Casimir inequalities for a spin-(½, 1, ½) Heisenberg strip with three sites, one triangle and one square per cell

Each cell n ∈ ℤ has spins aₙ, bₙ and cₙ of lengths ½, 1 and ½ (ħ = 1), and

H = Σₙ [aₙ·bₙ + bₙ·cₙ + aₙ·cₙ + bₙ·aₙ₊₁ + cₙ·bₙ₊₁].

Bound the ground-state energy per cell, e, in exact rationals by adding angular momenta.

Bounds and percentage ranges are rounded outwards (lower ends down, upper ends up), but a fraction's decimal after ≈ is rounded to the nearest. The gap and percentages come from the printed bounds.

Averaged over n, let x = ⟨aₙ·bₙ + bₙ·cₙ⟩/2, y = ⟨aₙ·cₙ⟩ and z = ⟨bₙ·aₙ₊₁ + cₙ·bₙ₊₁⟩/2, so that e = 2x + y + 2z. A block here is two groups of spins, with one coupling inside each and one between them. The pairs in a group of total length A add up to [A(A + 1) − Σs(s + 1)]/2, and groups of lengths A ≥ B have a scalar product in [−B(A + 1), AB]. A block's lowest level, averaged over its images under the lattice's symmetries, is a linear inequality on the means, and a linear program combines these.

Single bonds give x ≥ −1, y ≥ −3/4 and z ≥ −1, so e ≥ −2 − 3/4 − 2 = −19/4 = −4.75.

Blocks of three spins:
- With a₁ + c₁ of length 0 or 1, b₁·(a₁ + c₁) + 2 a₁·c₁ is at least 0 − 3/2 = −3/2 or −2 + 1/2 = −3/2, so x + y ≥ −3/4 (the last optimum had −7/4).
- c₁·(b₁ + b₂) ≥ −½×(2 + 1), so x + z ≥ −3/2 (was −2).
Then e = (x + y) + (x + z) + z ≥ −3/4 − 3/2 − 1 = −13/4 = −3.25. An optimal point is x = −1/2, y = −1/4, z = −1. Such blocks of four, five or six gain nothing in x, y and z alone.

Bring in the uncoupled p = ⟨cₙ·aₙ₊₁⟩ and q = ⟨aₙ·aₙ₊₁ + cₙ·cₙ₊₁⟩/2, which must cancel in the end:
- With a₂ + b₂ of length ½ or 3/2, 3 (a₂ + b₂)·(c₁ + c₂ + a₃) + 5 a₂·b₂ is at least −15/4 − 5 = −35/4 or −45/4 + 5/2 = −35/4, so 8x + 3y + 6z + 3p + 3q ≥ −35/4.
- With a₂ + b₂ of length ½ or 3/2, (c₁ + a₃)·(a₂ + b₂) + a₂·b₂ is at least −1 − 1 = −2 or −5/2 + 1/2 = −2, so x + 2z + p + q ≥ −2.
- With a₁ + c₁ of length 0 or 1, −2 a₂·(a₁ + c₁) + a₁·c₁ is at least 0 − 3/4 = −3/4 or −1 + 1/4 = −3/4, so y − 2p − 2q ≥ −3/4.
Then e = (2/11)(8x + 3y + 6z + 3p + 3q) + (2/11)(x + z) + (4/11)(x + 2z + p + q) + (5/11)(y − 2p − 2q) ≥ −35/22 − 3/11 − 8/11 − 15/44 = −129/44 ≈ −2.9318. An optimal point is x = −13/22, y = 3/44, z = −10/11, p = 1/4, q = 7/44.

Bring in the uncoupled r = ⟨cₙ·aₙ₊₂⟩, which must cancel in the end:
- With c₁ + a₂ + c₂ + a₃ of length 0, 1 or 2, 2 b₂·(c₁ + a₂ + c₂ + a₃) + c₁·a₂ + c₁·c₂ + c₁·a₃ + a₂·c₂ + a₂·a₃ + c₂·a₃ is at least 0 − 3/2 = −3/2, −4 − 1/2 = −9/2 or −6 + 3/2 = −9/2, so 4x + y + 4z + 2p + 2q + r ≥ −9/2.
- c₁·a₃ ≤ ½×½, so r ≤ 1/4.
Then e = (1/2)(4x + y + 4z + 2p + 2q + r) + (1/2)(y − 2p − 2q) − (1/2)r ≥ −9/4 − 3/8 − 1/8 = −11/4 = −2.75. An optimal point is x = −1/3, y = −5/12, z = −5/6, p = 5/36, q = 1/36, r = 1/4.

All two-group blocks of up to six among seven consecutive spins (ordered a₁, b₁, c₁, a₂, …), with 12 unknowns, stay at −11/4. The uncoupled p, q and r were picked with hindsight, by trying subsets of the means in this program's certificate.

From above, take products of blocks in which two groups at full length are coupled to their least total spin. The projection theorem gives the moments, and a bond between blocks has their product. Periods of 1, 2 and 3 cells were searched.
- Single spins, repeated every cell: point a₁, c₁ up and b₁ down. Then x = −1/2, y = 1/4 and z = −1/2, so e ≤ −7/4 = −1.75.
- Pairs: nothing lower was found.
- Up to five spins, repeated every three cells: couple b₁ + b₂ (spin 2) with c₁ + a₂ (spin 1) to total spin 1, pointing down, so that, for example, ⟨b₁·c₁⟩ = −3/4, ⟨bᶻ₁⟩ = −3/4 and ⟨cᶻ₁⟩ = 1/4; couple c₂ + a₃ + c₃ + a₄ (spin 2) with b₃ to total spin 1, pointing up, so that, for example, ⟨c₂·b₃⟩ = −3/4, ⟨cᶻ₂⟩ = 3/8 and ⟨bᶻ₃⟩ = −1/2. Then x = (−2×9/32 − 4×3/4)/6 = −19/32, y = (2×3/32 + 1/4)/3 = 7/48 and z = (−4×3/4 − 2×9/32)/6 = −19/32, so e ≤ −107/48 ≈ −2.2292.

Numerically, weighted clusters of 11 spins certify e ≥ −2.660 (0.5 s for the best cluster tried), and a matrix-product state of bond dimension 32 certifies e ≤ −2.648 (1 s). The gap between the rational bounds −11/4 and −107/48 is 0.521, about 20% of |e| ≈ 2.648. By the numerical bounds, the rational lower bound's own error is 17 to 20% of that gap.

The matrix-product state has x = −0.604, y = 0.104, z = −0.772, p = 0.238, q = 0.161 and r = 0.203 (uncertified). Its excess over −11/4 is the sum of each inequality's slack times its multiplier:

inequality | slack | multiplier | product
4x + y + 4z + 2p + 2q + r ≥ −9/2 | 0.101 | 1/2 | 0.051
y − 2p − 2q ≥ −3/4 | 0.056 | 1/2 | 0.028
r ≤ 1/4 | 0.047 | 1/2 | 0.024

These products, from the rounded means, add up to 0.103.

With coupling J on the z bonds, e = 2x + y + 2Jz. Leaving out the uncoupled pairs, the inequalities above give:

J | optimal x, y, z | e ≥
0 to 1/2 | −1, 1/4, −1/2 | −7/4 − J
1/2 to 4 | −1/2, −1/4, −1 | −5/4 − 2J